A dilute two-dimensional Bose gas with four repulsive steps

Spinless bosons fill the plane, with ħ = mass = 1 and a pair potential v(r) that is 100 up to r = 0.1, 4 up to r = 0.2, 2.25 up to r = 0.6, 1 up to r = 1 and 0 beyond. We bound the ground-state energy per particle, e, in the thermodynamic limit, at the densities n = 0.0001, n = 10⁻⁹, n = 5×10⁻²² and n = 2×10⁻³⁷.

Bounds on e are rounded outwards (lower ones down, upper ones up), and the gaps between them come from the printed numbers. Each k² is rounded down.

Solve ∇²f = vf outwards, with I₀(κr) and K₀(κr), κ = √v: κ = 10 gives f′/f = 4.464 at r = 0.1, κ = 2 gives f′/f = 1.951 at r = 0.2, κ = 1.5 gives f′/f = 0.9204 at r = 0.6 and κ = 1 gives f′/f = 0.68756 at r = 1. Matching ln(r/a) gives the scattering length a = exp(−1/0.68756) = 0.23354. Energies marked * are in units of the dilute limit, 2πn/|ln na²|.

Dyson's lemma. If −∇²f + vf = k²f has f > 0 and f′ ≥ 0 up to R, then integrating along rays in the other particles' Voronoi cells gives H ≥ k²X/2, where X counts the particles with a neighbour within R. The others form a packing, so their share is at most 2/(√3 nR²) (Thue), and e ≥ k²(1 − share)/2.

From above, take such an f with f′(b) just above 0, scaled to 1 from b on. Its product over pairs has e = (n/2)∫g(v − ½∇²ln f) (Jackson–Feenberg). The bracket is nonnegative, and as f ≤ 1 the pair distribution obeys g ≤ f²/(1 − h)², with h = n∫(1 − f²). So e ≤ e₂/(1 − h)², where e₂ = (n/2)∫(f′² + vf²).

Quantity | n = 0.0001 | n = 10⁻⁹ | n = 5×10⁻²² | n = 2×10⁻³⁷
na² | 5.45×10⁻⁶ | 5.45×10⁻¹¹ | 2.73×10⁻²³ | 1.09×10⁻³⁸
R | 150 | 47000 | 6.7×10¹⁰ | 3.4×10¹⁸
k² | 0.0000154 | 7.88×10⁻¹¹ | 1.73×10⁻²³ | 3.98×10⁻³⁹
packed share | 0.5132 | 0.5227 | 0.5145 | 0.4994
e* ≥ | 0.0722 | 0.0707 | 0.0694 | 0.0692
b | 40 | 15000 | 2×10¹⁰ | 8×10¹⁷
h | 0.0507 | 0.03258 | 0.01264 | 0.00474
e₂* | 1.2307 | 1.09066 | 1.04201 | 1.0300
e* ≤ | 1.3657 | 1.1654 | 1.0689 | 1.0399

Cells (Lieb–Yngvason). In Neumann cells of side ℓ, keep a share η of the kinetic energy, with gap Δ = ηπ²/(2ℓ²), and turn the rest into UX, with U = (1 − η)k²/2. In the constant state |0⟩ of p particles, let q be the chance that a pair is within R, and q₀ ≤ 1 its value without walls. Then ⟨X⟩ ≥ x = p(q/q₀)(1 − (1 − q₀)^(p−1)), and counting pairs gives ⟨X²⟩/⟨X⟩ ≤ w = min(p, p(p − 1)q[2 + (p − 2)(4q₀ + (p − 3)q)]/x). Since X ≥ X|0⟩⟨0|X/⟨X⟩, the cell's energy Eₚ is at least the smaller root of E² − (Δ + Uw)E + ΔUx, and E₁ = 0. If Eₚ ≥ μp − c up to a p at which Eₚ ≥ μp, superadditivity extends that to all p, and e ≥ μ − c/(nℓ²). The tables show a few p, and their x, w and Eₚ* use unrounded inputs.

n = 0.0001: ℓ = 140, R = 45, k² = 0.000217 and η = 0.61 give Δ* = 2.96, U* = 0.816 and q = 0.2414. Take μ* = 0.2430.
p | 2 | 3 | 5
x | 0.4827 | 1.213 | 2.944
w | 2.000 | 3.000 | 5.000
Eₚ* | 0.2699 | 0.6111 | 1.223
Eₚ* − μ*p | −0.2161 | −0.1179 | 0.008
The worst of all p ≤ 5 is p = 1, so e* ≥ 0.2430 − 0.243/1.96, which certifies 0.119.

n = 10⁻⁹: ℓ = 44000, R = 14000, k² = 9.94×10⁻¹⁰ and η = 0.48 give Δ* = 4.60, U* = 0.972 and q = 0.2373. Take μ* = 0.33850.
p | 2 | 4 | 6
x | 0.4746 | 2.038 | 3.816
w | 2.000 | 4.000 | 6.000
Eₚ* | 0.34217 | 1.2609 | 2.0315
Eₚ* − μ*p | −0.33483 | −0.0931 | 0.0005
The worst of all p ≤ 6 is p = 1, so e* ≥ 0.33850 − 0.3385/1.936, which certifies 0.163.

n = 5×10⁻²²: ℓ = 6.6×10¹⁰, R = 2.2×10¹⁰, k² = 1.68×10⁻²² and η = 0.3 give Δ* = 5.62, U* = 0.972 and q = 0.2565. Take μ* = 0.3886.
p | 2 | 4 | 6
x | 0.5129 | 2.128 | 3.893
w | 2.000 | 4.000 | 6.000
Eₚ* | 0.3908 | 1.442 | 2.333
Eₚ* − μ*p | −0.3864 | −0.1124 | 0.0014
The worst of all p ≤ 6 is p = 1, so e* ≥ 0.3886 − 0.3886/2.178, which certifies 0.210.

n = 2×10⁻³⁷: ℓ = 3.2×10¹⁸, R = 1.1×10¹⁸, k² = 3.91×10⁻³⁸ and η = 0.22 give Δ* = 7.37, U* = 1.06 and q = 0.2699. Take μ* = 0.4688.
p | 2 | 4 | 6
x | 0.5398 | 2.185 | 3.933
w | 2.000 | 4.000 | 6.000
Eₚ* | 0.4677 | 1.729 | 2.817
Eₚ* − μ*p | −0.4699 | −0.1462 | 0.0042
The worst of all p ≤ 6 is p = 2, so e* ≥ 0.4688 − 0.4699/2.048, which certifies 0.239.

Result | n = 0.0001 | n = 10⁻⁹ | n = 5×10⁻²² | n = 2×10⁻³⁷
e* ≥, cells reoptimized for Temple's Ux(Δ − Uw)/(Δ − Ux) | 0.0846 | 0.127 | 0.185 | 0.221
best gap/upper bound | 91% | 86% | 80% | 77%